A four-state model of the quadrupole moment Θ_xx of NH₂CHCHCHO, bounded by hand

C₃H₅NO is the planar all-trans zigzag NH₂–CH–CH–CH–O, numbered 1 to 5 in that order. Its chain bonds lie in the yz plane at ±30° to +y, with the even atoms towards +z, and all its angles are 120°. It has N1–C2 = 1.36, C2–C3 = 1.37, C3–C4 = 1.45, C4–O5 = 1.22, N–H = 1.01 and C–H = 1.09 Å. Take the Coulomb Hamiltonian Ĥ of 6 π electrons (32 more are frozen) in 5 orbitals: π₁² π₂² π₃² of Hartree–Fock (RHF) in cc-pVDZ, and the 2 virtual π combinations closest to the STO-3G space. A is the quadrupole moment Θ_xx, ½Σq(3x² − r²) over all charges q, about the centre of nuclear charge (in ea₀²).

Keep only the RHF determinant Φ and the normalized parts π₃² → π₄² of ĤΦ, π₂ → π₄ of AΦ and π₂² → π₄² of ĤΦ. In that order, rounding defines a finite model. With rows separated by semicolons, the energy above Φ's, in 0.01 Eh, is
H = [0, 7, 0, 7; 7, 65, −7, 7; 0, −7, 52, −9; 7, 7, −9, 100],
and A = −2.746 + 0.1B, with
B = [0, 0, 44, 0; 0, 21, 0, 0; 44, 0, −30, 44; 0, 0, 44, −60].
Enclose ⟨B⟩ in the lowest eigenvector ψ of H, whose eigenvalue is E₀. Bounds are rounded outwards.

The bounds on s² and 2sΔ, and the second proof's energy U, are rounded up before they are used. Widths and the percentage come from the printed numbers.

Without its first row and column, H has Gershgorin discs that start at 65 − 7 − 7 = 51, 52 − 7 − 9 = 36 and 100 − 7 − 9 = 84. By interlacing, its second eigenvalue is at least β = 36. The discs of B give −118 ≤ B ≤ 58. A trial vector with mean energy U and variance σ² is within an angle of ψ whose sine s obeys s² ≤ σ²/(σ² + (β − U)²). If B has mean b and variance Δ² in it, splitting ψ along and across it gives b − 2sΔ − s²(b + 118) ≤ ⟨B⟩ ≤ b + 2sΔ + s²(58 − b).

Φ itself has U = b = 0, σ² = 7² + 7² = 98 and Δ² = 44² = 1936. So s² ≤ 98/(98 + 36²) ≈ 0.0704, 2sΔ ≤ 23.4, and ⟨B⟩ lies in [−32, 28].

First-order perturbation theory gives (1, −7/65, 0/52, −7/100), and 20 times that rounds to v = (20, −2, 0, −1). Then v·v = 405, Hv = (−21, 3, 23, 26) and Bv = (0, −42, 836, 60), so U = −452/405 ≈ −1.11605, σ² = 1655/405 − U² ≈ 2.8409, b = 24/405 ≈ 0.059 and Δ² = 704260/405 − b² ≈ 1739. So s² ≤ 2.8409/(2.8409 + 37.116²) ≈ 0.00206, 2sΔ ≤ 3.79, and ⟨B⟩ lies in [−4.0, 4.0].

Correcting each entry but the first by its residual over H_ii − U gives (20, −2 − 0.8/66.1, −23/53.1, −1 − 24.9/101.1), and 5 times that rounds to v = (100, −10, −2, −6). Then v·v = 10140, Hv = (−112, 22, 20, 48) and Bv = (−88, −210, 4196, 272), so U = −11748/10140 ≈ −1.158580, σ² = 15732/10140 − U² ≈ 0.20917, b = −16724/10140 ≈ −1.649 and Δ² = 17732244/10140 − b² ≈ 1746. So s² ≤ 0.20917/(0.20917 + 37.159²) ≈ 0.000152, 2sΔ ≤ 1.04, and ⟨B⟩ lies in [−2.8, −0.6].

A second proof needs no gap. If H + λB − L is positive, its mean in ψ gives λ⟨B⟩ ≥ L − E₀ ≥ L − U, with U = −1.1585 from the last v. Each L is just under the lowest eigenvalue of H + λB, found numerically, at the best of 12 round λ of each sign. For λ = 0.01 and L = −1.1848 that matrix is [1.1848, 7, 0.44, 7; 7, 66.3948, −7, 7; 0.44, −7, 52.8848, −8.56; 7, 7, −8.56, 100.5848]. Eliminating from the last row up, exactly but shown rounded, leaves [0.69765, 6.51285, 1.03572; 6.51285, 65.90765, −6.40428; 1.03572, −6.40428, 52.15632], then [0.67708, 6.64002; 6.64002, 65.12127], and finally 0.67708 − 6.64002²/65.12127 ≈ 4×10⁻⁵. All pivots are positive, so ⟨B⟩ ≥ (−1.1848 + 1.1585)/0.01 = −2.63.

For λ = −0.01 and L = −1.1445 that matrix is [1.1445, 7, −0.44, 7; 7, 65.9345, −7, 7; −0.44, −7, 53.4445, −9.44; 7, 7, −9.44, 101.7445]. Eliminating from the last row up, exactly but shown rounded, leaves [0.6629, 6.5184, 0.20947; 6.5184, 65.4529, −6.35053; 0.20947, −6.35053, 52.56864], then [0.66207, 6.54371; 6.54371, 64.68573], and finally 0.66207 − 6.54371²/64.68573 ≈ 0.0001. All pivots are positive, so ⟨B⟩ ≤ (−1.1445 + 1.1585)/(−0.01) = −1.4.

The second proof's interval is 1.8 times narrower than the first proof's best. Together they put ⟨B⟩ in [−2.63, −1.4], and this model's ⟨A⟩ in [−3.009, −2.886] ea₀². Diagonalization (uncertified) gives E₀ = −1.1612, a second eigenvalue of 48.5 against β = 36, and ⟨B⟩ = −2.017, of whose size the width is 61%. With all ¹A′ states of these orbitals, ⟨A⟩ would be −3.11; the bounds cover neither the truncation nor the rounding.